Free energy of a spin-1/2 Heisenberg cluster of seven sites

Quantum spins a, b, c, d, e, f, g of size 1/2 have H = ΣJ S·S′ = a·c + a·g + b·e + b·f + c·e + c·f + d·e + d·f + 2 (a·e + a·f). With ħ and Boltzmann's constant 1, bound F = −T ln Z at T = 1.

Bounds are rounded outwards (lower ones down, upper ones up), and the gaps between them come from the printed numbers.

There are 2⁷ = 128 states. With X = S(S + 1) = 3/4, the means mₙ of Hⁿ over them are m₁ = 0, m₂ = ΣJ²XX′/3 = (8×(3/4)² + 2×4×(3/4)²)/3 = 3 and, with two triangles, ace and acf, m₃ = (2/3)ΣΠ(JX) − ΣJ³XX′/6 = (2/3)(2×27/32) − (27/2)/6 = −9/8. Exact integer traces give the next ones as 717/32, −765/32, 7251/32, −210609/512.

Adding angular momenta, a·(c + g) ≥ −1, 2 a·(e + f) ≥ −2, e·(b + c + d) ≥ −5/4 and f·(b + c + d) ≥ −5/4, so H ≥ −11/2. Parallel spins give the ceiling 3.

Z/128 is the mean over the spectrum of φ(x) = exp(−x), whose derivatives alternate in sign. A Gauss, Radau or Lobatto rule replaces the spectrum by a few weighted nodes with the same first K moments. It fixes none, one or both of those two ends as nodes, and the others are the roots of an orthogonal polynomial. By Hermite's remainder it overestimates Z if it has a node at −11/2, and otherwise underestimates it.
K = 2: Radau gives (12/133) φ(−11/2) + (121/133) φ(6/11) ≈ 22.08 + 0.53, so F ≥ −7.971.
   Radau gives (3/4) φ(−1) + (1/4) φ(3) ≈ 2.039 + 0.012, so F ≤ −5.570.
K = 3: Lobatto gives (114/3077) φ(−11/2) + 0.7733 φ(−17/36) + (403/2125) φ(3) ≈ 9.066 + 1.240 + 0.009, so F ≥ −7.186.
   Gauss, from the roots of 8x² + 3x − 24, gives 0.4462 φ((−3 − √777)/16) + 0.5538 φ((−3 + √777)/16) ≈ 3.073 + 0.117, so F ≤ −6.012.
K = 4: Radau, from the roots of 1612x² − 919x − 4005, gives 0.016683 φ(−11/2) + 0.55051 φ(−1.3167) + 0.4328 φ(1.887) ≈ 4.082 + 2.054 + 0.066, so F ≥ −6.677.
   Radau, from the roots of 152x² + 334x − 179, gives 0.24883 φ(−2.643) + 0.62474 φ(0.4456) + (277/2191) φ(3) ≈ 3.497 + 0.400 + 0.006, so F ≤ −6.213.
K = 5: Lobatto, from the roots of 41312x² + 56140x − 65007, gives 0.007366 φ(−11/2) + 0.3329 φ(−2.106) + 0.5493 φ(0.7472) + 0.1104 φ(3) ≈ 1.802 + 2.735 + 0.260 + 0.005, so F ≥ −6.422.
   Gauss, from the roots of 4432x³ + 4140x² − 31549x − 7434, gives 0.15864 φ(−3.0730) + 0.5793 φ(−0.2304) + 0.2621 φ(2.369) ≈ 3.428 + 0.729 + 0.025, so F ≤ −6.282.
K = 6: Radau, from the roots of x³ + 0.03494x² − 6.606x + 0.5566, gives 0.0036092 φ(−11/2) + 0.21884 φ(−2.6286) + 0.5592 φ(0.08439) + 0.21835 φ(2.509) ≈ 0.883 + 3.032 + 0.514 + 0.018, so F ≥ −6.345.
   Radau, from the roots of x³ + 3.003x² − 2.573x − 4.114, gives 0.1024 φ(−3.404) + 0.4405 φ(−0.9171) + 0.3677 φ(1.318) + 0.08935 φ(3) ≈ 3.081 + 1.102 + 0.098 + 0.004, so F ≤ −6.307.

Twenty traces took <0.01 s. Gaps are relative to −T ln 128 − F, which is 1.46 at the last row's midpoint, and K = 11 is skipped.
K | F ≥ | F ≤ | gap
6 | −6.345 | −6.307 | 2.6%
7 | −6.3196 | −6.3124 | 0.49%
8 | −6.3149 | −6.3135 | 0.096%
9 | −6.31389 | −6.31371 | 0.012%
10 | −6.313794 | −6.313762 | 0.0022%
12 | −6.31376974 | −6.31376911 | 4.3×10⁻⁵%
For the lower bound at K = 6, the bond-by-bond floor −9 gives −6.466, and the floor −3.99 from a certified diagonalization gives −6.321.

The susceptibility has χT = tr M²e^(−H/T)/Z, with M = ΣSᶻ. The same rules bound that trace, on the spectrum weighted by M², and it is divided by the opposite bound on Z. The mean of M² over all states is ΣX/3 = 7/4, that of M²H is (2/9)ΣJXX′ = 3/2, and higher powers of H give 13/2, 39/4, 5935/128, 8757/128. With K = 12:
T | F ≥ | F ≤ | χT ≥ | χT ≤
4 | −19.792 | −19.791 | 1.417 | 1.418
2 | −10.474 | −10.473 | 1.171 | 1.172
1 | −6.314 | −6.313 | 0.882 | 0.883
1/2 | −4.773 | −4.772 | 0.676 | 0.678
1/4 | −4.31 | −4.25 | 0.40 | 0.67